Casimir bounds for Fe₁₅ as a centred cube with capped faces and no cube edges

All 15 sites are Fe³⁺ (s = 5/2). H = Σ J Sᵢ·Sⱼ over 32 bonds (model values, cm⁻¹):
J = 60 on 1–9, 1–11, 1–13, 2–10, 2–11, 2–13, 3–9, 3–12, 3–13, 4–10, 4–12, 4–13, 5–9, 5–11, 5–14, 6–10, 6–11, 6–14, 7–9, 7–12, 7–14, 8–10, 8–12, 8–14
J = 40 on 1–15, 2–15, 3–15, 4–15, 5–15, 6–15, 7–15, 8–15
Bound E₀, the lowest of its 4.7×10¹¹ energies, by splitting H into solvable pieces.

Bounds, including those in the coupled state's steps, are rounded outwards (lower ones down, upper ones up). Gaps, the slack and its shares come from the printed numbers.

If H is a sum of pieces, E₀ is at least the sum of their lowest eigenvalues. S(A) sums the spins on the sites A, so S(A)² = Σ s(s+1) + 2Σ Sᵢ·Sⱼ. Two such spins of sizes a and b, coupled to c (written a ⊗ b → c), have S(A)·S(B) = [c(c+1) − a(a+1) − b(b+1)]/2. Images are under the 48 symmetries generated by (3 5)(4 6)(11 13)(12 14), (2 3)(6 7)(9 11)(10 12) and (1 2)(3 4)(5 6)(7 8)(9 10).

Minimizing each bond, E₀ ≥ −24×60×(5/2)×(5/2 + 1) − 8×40×(5/2)×(5/2 + 1) = −15400. That would need S₁₅·S(1…8) = −8×8.75 = −70, below its minimum −52.5.

A star is a site with some of its neighbours. A linear program shares the couplings among stars:
  40 S₁₅·S(1…8) ≥ −40×(5/2)×(20 + 1) = −2100
  60 S₉·S(1,3,5,7) ≥ −60×(5/2)×(10 + 1) = −1650 [6 images]
So E₀ ≥ −2100 − 6×1650 = −12000. Bicliques such as S(9,15)·S(1,3,5,7) gain nothing.

Any state's mean energy bounds E₀ from above. A collinear state with 9…15 down satisfies every bond and gives −24×375 − 8×250 = −11000. In a coupled state Sᵢ acts as gᵢS(A) (projection theorem), with g = 1 at first. Joining A to B adds the energy K times the product S(A)·S(B), where K = Σ J gᵢgⱼ over the bonds between them:
  Align S(1,2,5,6) to 10: g = 1/4.
  Align S(3,4,7,8) to 10: g = 1/4.
  Align S(9,10,13,14,15) to 25/2: g = 1/5.
  S(3,4,7,8) with S₁₂, 10 ⊗ 5/2 → 15/2: product (63.75 − 110 − 8.75)/2 = −27.5, K = 4×60×(1/4) = 60, energy −1650; g scales by (110 − 27.5)/63.75 = 22/17 and −5/17.
  S(1,2,5,6) with S₁₁, 10 ⊗ 5/2 → 15/2: product (63.75 − 110 − 8.75)/2 = −27.5, K = 4×60×(1/4) = 60, energy −1650; g scales by (110 − 27.5)/63.75 = 22/17 and −5/17.
  S(1,2,5,6,11) with S(3,4,7,8,12), 15/2 ⊗ 15/2 → 15: product (240 − 63.75 − 63.75)/2 = 56.25, K = 0, energy 0; g scales by 1/2 and 1/2.
  S(1…8,11,12) with S(9,10,13,14,15), 15 ⊗ 25/2 → 5/2: product (8.75 − 240 − 168.75)/2 = −200, K = 16×60×(11/68)×(1/5) + 8×40×(11/68)×(1/5) = 704/17, energy < −8282.
So E₀ ≤ −2×1650 − 8282 = −11582, with S = 5/2.

method | certified E₀ | relative gap to −11809.1
32 bonds | ≥ −15400 | 30%
+ 401 stars | ≥ −12000 | 1.6%
+ 90 bicliques | ≥ −12000 | 1.6%
+ mixtures of S(A)², S(B)², S(A)·S(B) on pairs, ≤ 6 connected sites, stars or bicliques (0.1 s) | ≥ −12000 | 1.6%
SDP, ⟨O†O⟩ ≥ 0 for O linear in the spins (9 moments, <0.1 s) | ≥ −15401 | 30%
SDP, O quadratic (201 moments, 0.2 s) | ≥ −11818.4 | 0.079%
collinear | ≤ −11000 | 6.9%
coupled | ≤ −11582 | 1.9%
matrix-product state (80 multiplets kept, S = 5/2, 8 s) | ≤ −11809.1 | 0

Uncertified ⟨Sᵢ·Sⱼ⟩, averaged over images, in the matrix-product state (coupled state in brackets): −6.76 (−6.61) on 1–9, −6.48 (−6.47) on 1–15. The last split's slack, −11809.1 + 12000 = 190.9, divides among its pieces by how far their means in that state (from unrounded correlations) exceed their minima:
piece | mean | minimum | share with images
60 S₉·S(1,3,5,7) | −1622.4 | −1650 | 87%
40 S₁₅·S(1…8) | −2075 | −2100 | 13%